Whole electrons as constraints: GeO₂ as the Ge–O1 bond stretches, (10e, 8o)

The model geometry is linear, with these bond lengths in Å: each Ge–O 1.62. From there Ge–O1 is set to r = 1.62, 3.2, 4 and 5.2 Å, the pieces moving rigidly. At each point H is the Coulomb Hamiltonian of 10 electrons in the 8 active orbitals of a ¹A₁ CASSCF/cc-pVDZ solution, with 19 inner orbitals (12 a₁, 1 a₂, 3 b₁, 3 b₂) kept full. This finite model is defined by its integrals in double precision, and its lower bounds say nothing about the continuum.

The active orbitals are rotated to diagonalize their Löwdin population on one side of the bond, A (O1), assigned to A if that exceeds ½, and made natural within each side. At 5.2 Å, A has orbitals 1, 2 and 3 of these (C2v labels):
1 (b₂): O1 2pπ
2 (b₁): O1 2pπ
3 (a₁): O1 2pσ
4 (a₁): nonbonding σ; Ge 4s 66%, O2 2s 12%
5 (b₁): π(Ge–O2); O2 2p 78%, Ge 4p 21%
6 (b₂): π(Ge–O2); O2 2p 78%, Ge 4p 21%
7 (b₁): π*(Ge–O2); Ge 4p 68%, O2 2p 21%, non-valence 11%
8 (b₂): π*(Ge–O2); Ge 4p 68%, O2 2p 21%, non-valence 11%

E(r) is H's lowest singlet eigenvalue, in millihartree (mEh) from −2225.101 hartree, and the stretching energy is E(5.2 Å) − E(1.62 Å). Do the density-matrix lower bounds share out fractions of an electron, and what does it buy to forbid that?

Energy bounds are rounded outwards (lower ones down, upper ones up). The gaps and percentages that follow come from the printed numbers.

⟨H⟩ is linear in the one- and two-electron density matrices (the moments), so its minimum under conditions that every state obeys is a lower bound, here certified in interval arithmetic. The minimizing moments are called the optimum. With annihilators a, occupations n = a†a and their total N, ⟨B†B⟩ ≥ 0 for any linear combination B of monomials aa (D), a†a† (Q) or a†a (G). For aaa (T1) or a†aa (T2), the three-electron terms cancel in ⟨B†B + BB†⟩ ≥ 0. The moments are spin-invariant, and obey the sum rules ⟨X(N − 10)⟩ = ⟨XS_z⟩ = 0 for X = 1 or a†a.

A count K, meaning a sum of occupations with integer coefficients, has integer eigenvalues, so ⟨(K − j)(K − j − 1)⟩ ≥ 0 for every whole j. This cut is linear in the moments. It says that if ⟨K⟩ has the fractional part f, then K's variance is at least f(1 − f), where G only asks for 0.

Full CI gives a numerically exact trial state Ψ, and a stretching energy of 132.573 mEh. Each lower bound below is followed by its gap to the trial energy, as a share of that. N_A counts the active electrons on A, and is listed by its mean and variance (rounded and uncertified). A ! marks a variance that no state could have.
r | E ≤ | N_A in Ψ | E ≥ by DQG | its N_A | E ≥ by DQG+T1+T2 | its N_A
1.62 Å | −0.200 | 4.112, 0.686 | −4.97 (3.6%) | 4.108, 0.664 | −0.930 (0.55%) | 4.111, 0.680
3.2 Å | 132.930 | 4.005, 0.006 | 121.82 (8.4%) | 4.091, 0.006 ! | 130.63 (1.7%) | 4.024, 0.006 !
4 Å | 132.336 | 4.000, 0.000 | 121.99 (7.8%) | 4.085, 0.001 ! | 130.05 (1.7%) | 4.020, 0.000 !
5.2 Å | 132.373 | 4.000, 0.000 | 122.52 (7.4%) | 4.081, 0.000 ! | 130.14 (1.7%) | 4.019, 0.000 !
So at 5.2 Å, DQG and DQG+T1+T2 share the charge between the sides as no state or mixture of states could.

At 5.2 Å, Ψ has the leading weights |22022200⟩ 0.624, |20222200⟩ 0.155, |02222200⟩ 0.155, |22021111⟩ 0.017 (digits are occupations), and the mean occupations 1.67, 1.67, 0.66, 1.99, 1.94, 1.94, 0.07, 0.07. The DQG optimum has 1.69, 1.69, 0.71, 1.98, 1.89, 1.89, 0.08, 0.08. Another singlet lies within 1 mEh of Ψ, so a difference in occupations need not be an error. A search over coefficients 0 and ±1 now adds, at first one at a time, cuts that are violated by over 0.001 (n with no arrow counts both spins). Each line describes the optimum under the cuts above it, only the first few are shown, and a sum marked ≈ was taken before rounding. From DQG, each line's cut is the best of up to six tried, except an opening one for N_A.

From DQG, where E ≥ 122.52:
K = N_A = n₁ + n₂ + n₃ has the mean 1.688 + 1.688 + 0.706 ≈ 4.081 and, from its terms' variances and covariances, the variance 0.505 + 0.505 + 0.802 + 2(−0.098 − 0.404 − 0.404) ≈ 0.000, below 0.081×0.919 = 0.074 (in Ψ, 4.000 and 0.000). Imposing ⟨(K − 4)(K − 5)⟩ ≥ 0 gives E ≥ 128.46, with 60% of the gap closed.
K = n₁↑ + n₂↑ + n₃ + n₄↑ − n₄↓ has the mean 2.330 and the variance 0.208, below 0.330×0.670 = 0.221 (in Ψ, 2.332 and 0.222). Imposing ⟨(K − 2)(K − 3)⟩ ≥ 0 gives E ≥ 128.48, with 60% of the gap closed so far.

From DQG+T1+T2, where E ≥ 130.14:
K = N_A = n₁ + n₂ + n₃ has the mean 4.019 and the variance 0.000, below 0.019×0.981 = 0.019 (in Ψ, 4.000 and 0.000). Imposing ⟨(K − 4)(K − 5)⟩ ≥ 0 gives E ≥ 131.307, with 52% of the gap closed.

At 3.2 Å, the orbitals are 1 [O1 2pπ, b₁], 2 [O1 2pπ, b₂], 3 [O1 2pσ, a₁], 4 [nonbonding σ, a₁], 5 [π(Ge–O2), b₁], 6 [π(Ge–O2), b₂], 7 [π*(Ge–O2), b₁] and 8 [π*(Ge–O2), b₂], with the first 3 on A. Ψ has the leading weights |22022200⟩ 0.638, |20222200⟩ 0.145, |02222200⟩ 0.145, |22021111⟩ 0.018, and the mean occupations 1.69, 1.69, 0.63, 1.99, 1.94, 1.94, 0.07, 0.07. The DQG optimum has 1.70, 1.70, 0.70, 1.97, 1.89, 1.89, 0.08, 0.08.

From DQG, where E ≥ 121.82:
K = N_A = n₁ + n₂ + n₃ has the mean 1.698 + 1.698 + 0.696 ≈ 4.091 and, from its terms' variances and covariances, the variance 0.478 + 0.478 + 0.779 + 2(−0.089 − 0.388 − 0.388) ≈ 0.006, below 0.091×0.909 = 0.083 (in Ψ, 4.005 and 0.006). Imposing ⟨(K − 4)(K − 5)⟩ ≥ 0 gives E ≥ 127.04, with 47% of the gap closed.
K = n₁↓ + n₅ + n₇ − n₈↑ has the mean 2.8066 and the variance 0.1513, below 0.8066×0.1934 = 0.1560 (in Ψ, 2.8134 and 0.1726). Imposing ⟨(K − 2)(K − 3)⟩ ≥ 0 gains next to nothing.

From DQG+T1+T2, where E ≥ 130.63:
K = N_A = n₁ + n₂ + n₃ has the mean 4.024 and the variance 0.006, below 0.024×0.976 = 0.023 (in Ψ, 4.005 and 0.006). Imposing ⟨(K − 4)(K − 5)⟩ ≥ 0 gives E ≥ 131.486, with 37% of the gap closed.

The lower bounds after up to 57 such cuts each (at most 12 a round), with the share of each gap that the cut for N_A alone closes, and that all of them close (– if the search found none violated by over 0.001, or there was no gap):
r | DQG and cuts | N_A alone | all cuts | DQG+T1+T2 and cuts | N_A alone | all cuts
1.62 Å | −4.97 (3.6%) | – | – | −0.930 (0.55%) | – | –
3.2 Å | 127.11 (4.4%) | 47% (E ≥ 127.04) | 48% | 131.486 (1.1%) | 37% (E ≥ 131.486) | 37%
4 Å | 128.24 (3.1%) | 59% (E ≥ 128.13) | 60% | 131.229 (0.84%) | 52% (E ≥ 131.229) | 52%
5.2 Å | 128.71 (2.8%) | 60% (E ≥ 128.46) | 63% | 131.307 (0.80%) | 52% (E ≥ 131.307) | 52%

At 5.2 Å, DQG with cuts (15 s, the whole search included) is still looser than DQG+T1+T2 without (3.5 s). In this orbital space the stretching energy is at least 122.52 − (−0.200) = 122.72 mEh by DQG, and at least 131.307 − (−0.200) = 131.507 by DQG+T1+T2 and cuts.